Density-matrix bounds for HSiF⁻ as F–Si–H bends, (5e, 5o)

The model geometry is Cs, with these bond lengths in Å: Si–F 1.72; Si–H 1.58. Angle: H–Si–F 97°. From there the angle F–Si–H is set to θ = 75°, 90°, 105°, 120°, 135°, 150°, 165° and 180°. At each point H is the Coulomb Hamiltonian of 5 electrons in the 5 natural orbitals of a ²A″ CASSCF/cc-pVDZ solution, with 10 inner orbitals (8 a′, 2 a″) kept full. This finite model is defined by its integrals in double precision, and its lower bounds say nothing about the continuum.

Orbitals at 90° (Cs labels; main atomic weights; outer means beyond the valence shells):
1 (a′): σ(Si–F); F 2p 74%, Si 3p 16%
2 (a′): σ(Si–H); H 1s 59%, Si 3p 36%
3 (a″): Si 3pπ
4 (a′): σ*(Si–H); Si 3p 43%, H 1s 37%
5 (a′): partly outer

E(θ) is H's lowest doublet eigenvalue, in millihartree (mEh) from −388.943 hartree. The correlation energy will mean its depth below Φ, the high-spin determinant of these orbitals with most weight in that state. How do the lower bounds hold up along this path, and what do they prove about its shape?

Energy bounds are rounded outwards (lower ones down, upper ones up). The gaps and percentages that follow come from the printed numbers, and are rounded up where marked ≤.

⟨H⟩ is linear in the one- and two-electron density matrices (the moments), so its minimum under conditions that every state obeys is a lower bound, here certified in interval arithmetic. The minimizing moments are called the optimum. With annihilators a, occupations n = a†a and their total N, ⟨B†B⟩ ≥ 0 for any linear combination B of monomials aa (D), a†a† (Q) or a†a (G). For aaa (T1) or a†aa (T2), the three-electron terms cancel in ⟨B†B + BB†⟩ ≥ 0. With S_z = S = 1/2, the sum rules are ⟨X(N↑ − 3)⟩ = ⟨X(N↓ − 2)⟩ = ⟨XS₊⟩ = 0 for X = 1 or a†a.

Full CI gives the trial state Ψ (²A″), which is numerically exact, so the gaps below are the lower bounds' own slack.
θ | natural occupations | weight of Φ | correlation energy | E ≤
75° | 1.99 1.97 1.00 0.03 0.01 | 0.98 | 33.2 | −16.407
90° | 1.99 1.98 1.00 0.02 0.01 | 0.98 | 31.8 | −32.230
105° | 1.99 1.98 1.00 0.02 0.01 | 0.98 | 32.0 | −31.321
120° | 1.99 1.97 1.00 0.03 0.01 | 0.98 | 33.1 | −17.863
135° | 1.98 1.97 1.00 0.03 0.01 | 0.98 | 34.7 | 5.644
150° | 1.98 1.97 1.00 0.04 0.01 | 0.97 | 36.2 | 37.395
165° | 1.98 1.97 1.00 0.03 0.02 | 0.97 | 34.8 | 74.492
180° | 1.99 1.98 1.00 0.02 0.01 | 0.99 | 27.0 | 99.181

Lower bounds, with each gap as a share of the correlation energy:
θ | DQ | DQG | DQG+T1 | DQG+T1+T2
75° | −27.56 (34%) | −16.557 (0.45%) | −16.414 (0.021%) | −16.408 (≤ 0.0031%)
90° | −41.43 (29%) | −32.316 (0.27%) | −32.233 (0.0094%) | −32.231 (≤ 0.0032%)
105° | −39.95 (27%) | −31.389 (0.21%) | −31.324 (0.0094%) | −31.322 (≤ 0.0032%)
120° | −26.47 (26%) | −17.930 (0.20%) | −17.866 (0.0091%) | −17.864 (≤ 0.0031%)
135° | −2.92 (25%) | 5.575 (0.20%) | 5.639 (0.014%) | 5.643 (≤ 0.0029%)
150° | 29.32 (22%) | 37.326 (0.19%) | 37.388 (0.019%) | 37.394 (≤ 0.0028%)
165° | 66.56 (23%) | 74.435 (0.16%) | 74.485 (0.020%) | 74.491 (≤ 0.0029%)
180° | 89.97 (34%) | 99.137 (0.16%) | 99.179 (≤ 0.0075%) | 99.180 (≤ 0.0038%)
mean seconds | 0.1 | 0.2 | 0.3 | 1.3

Next is the DQG optimum, uncertified. An eigenvalue is the least value of a condition's mean square over B with coefficients of norm 1 (– if above −10⁻⁵).
θ | DQG gap | largest difference from Ψ's occupations | T1 eigenvalue | T2 eigenvalue | gap closed by T1
75° | 0.150 | 0.0001 | −0.00038 | −0.00062 | 95%
90° | 0.086 | 0.0001 | −0.00023 | −0.00037 | 97%
105° | 0.068 | 0.0001 | −0.00017 | −0.00027 | 96%
120° | 0.067 | 0.0001 | −0.00016 | −0.00024 | 96%
135° | 0.069 | 0.0001 | −0.00018 | −0.00027 | 93%
150° | 0.069 | 0.0002 | −0.00031 | −0.00052 | 90%
165° | 0.057 | 0.0001 | −0.00039 | −0.00073 | 88%
180° | 0.044 | 0.0001 | −0.00012 | −0.00020 | 95%

At 75°, where the DQG gap is largest in mEh, Ψ has the leading weights |22100⟩ 0.979, |20120⟩ 0.012, |02102⟩ 0.0065 (digits are occupations of that point's natural orbitals, in order). The DQG optimum violates T1, for example on orbitals 1 [σ(Si–F)], 2 [σ(Si–H)], 4 [σ*(Si–H)] and 5 [partly outer]. Take B₁ = a₄↑a₁↓a₁↑, B₂ = a₅↑a₂↓a₁↑ and B₃ = a₄↑a₂↓a₂↑ (braces are anticommutators).
rounded mean of | Ψ | DQG
{B₁†, B₁} = n₁↑n₁↓n₄↑ + (1−n₁↑)(1−n₁↓)(1−n₄↑) = 1 − n₁↑ − n₁↓ − n₄↑ + n₁↑n₁↓ + n₁↑n₄↑ + n₁↓n₄↑ | 0.01979 | 0.01938
{B₂†, B₂} = n₁↑n₂↓n₅↑ + (1−n₁↑)(1−n₂↓)(1−n₅↑) | 0.00037 | 0.00029
{B₃†, B₃} = n₂↑n₂↓n₄↑ + (1−n₂↑)(1−n₂↓)(1−n₄↑) | 0.00007 | 0.00012
{B₁†, B₂} = [n₁↑ + (1−n₁↑)]a†₁↓a†₄↑a₅↑a₂↓ = a†₁↓a†₄↑a₅↑a₂↓ | −0.00042 | −0.00140
{B₁†, B₃} = [n₄↑ + (1−n₄↑)]a†₁↑a†₁↓a₂↓a₂↑ = a†₁↑a†₁↓a₂↓a₂↑ | 0.00058 | 0.00173
{B₂†, B₃} = [n₂↓ + (1−n₂↓)]a†₁↑a†₅↑a₄↑a₂↑ = a†₁↑a†₅↑a₄↑a₂↑ | 0.00010 | 0.00011
For B = B₁ + 3B₂ − 5B₃, the last column gives ⟨B†B + BB†⟩ = 0.01938 + 9×0.00029 + 25×0.00012 − 6×0.00140 − 10×0.00173 − 30×0.00011 = −0.00401, against 0.01355 in Ψ. Alone, this 3×3 block gives E ≥ −16.539, closing 12% of the gap.

That optimum also violates T2, for example on orbitals 1 [σ(Si–F)], 4 [σ*(Si–H)] and 5 [partly outer]. Take B₁ = a†₄↑a₅↓a₁↓ and B₂ = a†₅↑a₅↓a₁↓.
rounded mean of | Ψ | DQG
{B₁†, B₁} = n₁↓(1−n₄↑)n₅↓ + (1−n₁↓)n₄↑(1−n₅↓) = n₄↑ − n₁↓n₄↑ + n₁↓n₅↓ − n₄↑n₅↓ | 0.00039 | 0.00040
{B₂†, B₂} = n₁↓(1−n₅↑)n₅↓ + (1−n₁↓)n₅↑(1−n₅↓) | 0.00005 | 0.00002
{B₁†, B₂} = −[n₁↓n₅↓ − (1−n₁↓)(1−n₅↓)]a†₅↑a₄↑ = (1 − n₁↓ − n₅↓)a†₅↑a₄↑ | −0.00006 | −0.00025
In the last column the cross term's size exceeds the Cauchy–Schwarz limit √(0.00040×0.00002) = 0.00009. For B = B₁ + 2B₂, ⟨B†B + BB†⟩ = 0.00040 + 4×0.00002 − 4×0.00025 = −0.00052, against 0.00035 in Ψ. Alone, this 2×2 block gives E ≥ −16.550, closing 4.7% of the gap.

At 90°, Ψ has the leading weights |22100⟩ 0.981, |20120⟩ 0.0099, |02102⟩ 0.0056. The DQG optimum violates T1, for example on orbitals 1 [σ(Si–F)] and 3 [Si 3pπ]. For B = a₃↓a₃↑a₁↓, {B†, B} = n₁↓n₃↑n₃↓ + (1−n₁↓)(1−n₃↑)(1−n₃↓) = 1 − n₁↓ − n₃↑ − n₃↓ + n₁↓n₃↑ + n₁↓n₃↓ + n₃↑n₃↓ has the rounded mean 0.00000 in Ψ, but −0.00014 in that optimum. Alone, this inequality gains next to nothing.

At 180°, Ψ has the leading weights |22100⟩ 0.986, |20120⟩ 0.0060, |02102⟩ 0.0035. The DQG optimum violates T1, for example on orbitals 1 [on F] and 3 [Si 3pπ]. For B = a₃↓a₃↑a₁↑, {B†, B} = n₁↑n₃↑n₃↓ + (1−n₁↑)(1−n₃↑)(1−n₃↓) = 1 − n₁↑ − n₃↑ − n₃↓ + n₁↑n₃↑ + n₁↑n₃↓ + n₃↑n₃↓ has the rounded mean 0.00000 in Ψ, but −0.00005 in that optimum. Alone, this inequality gains next to nothing.

One point's lower bound and another's upper bound enclose E(180°) − E(90°), which the trial energies put at 131.411.
conditions | at least | at most | width over that
DQG | 99.137 − (−32.230) = 131.367 | 99.181 − (−32.316) = 131.497 | 0.099%
DQG+T1 | 99.179 − (−32.230) = 131.409 | 99.181 − (−32.233) = 131.414 | 0.0038%
DQG+T1+T2 | 99.180 − (−32.230) = 131.41 | 99.181 − (−32.231) = 131.412 | 0.0015%
DQG proves that 90° is the lowest of these points in this orbital space, whereas DQ cannot rule out 105°.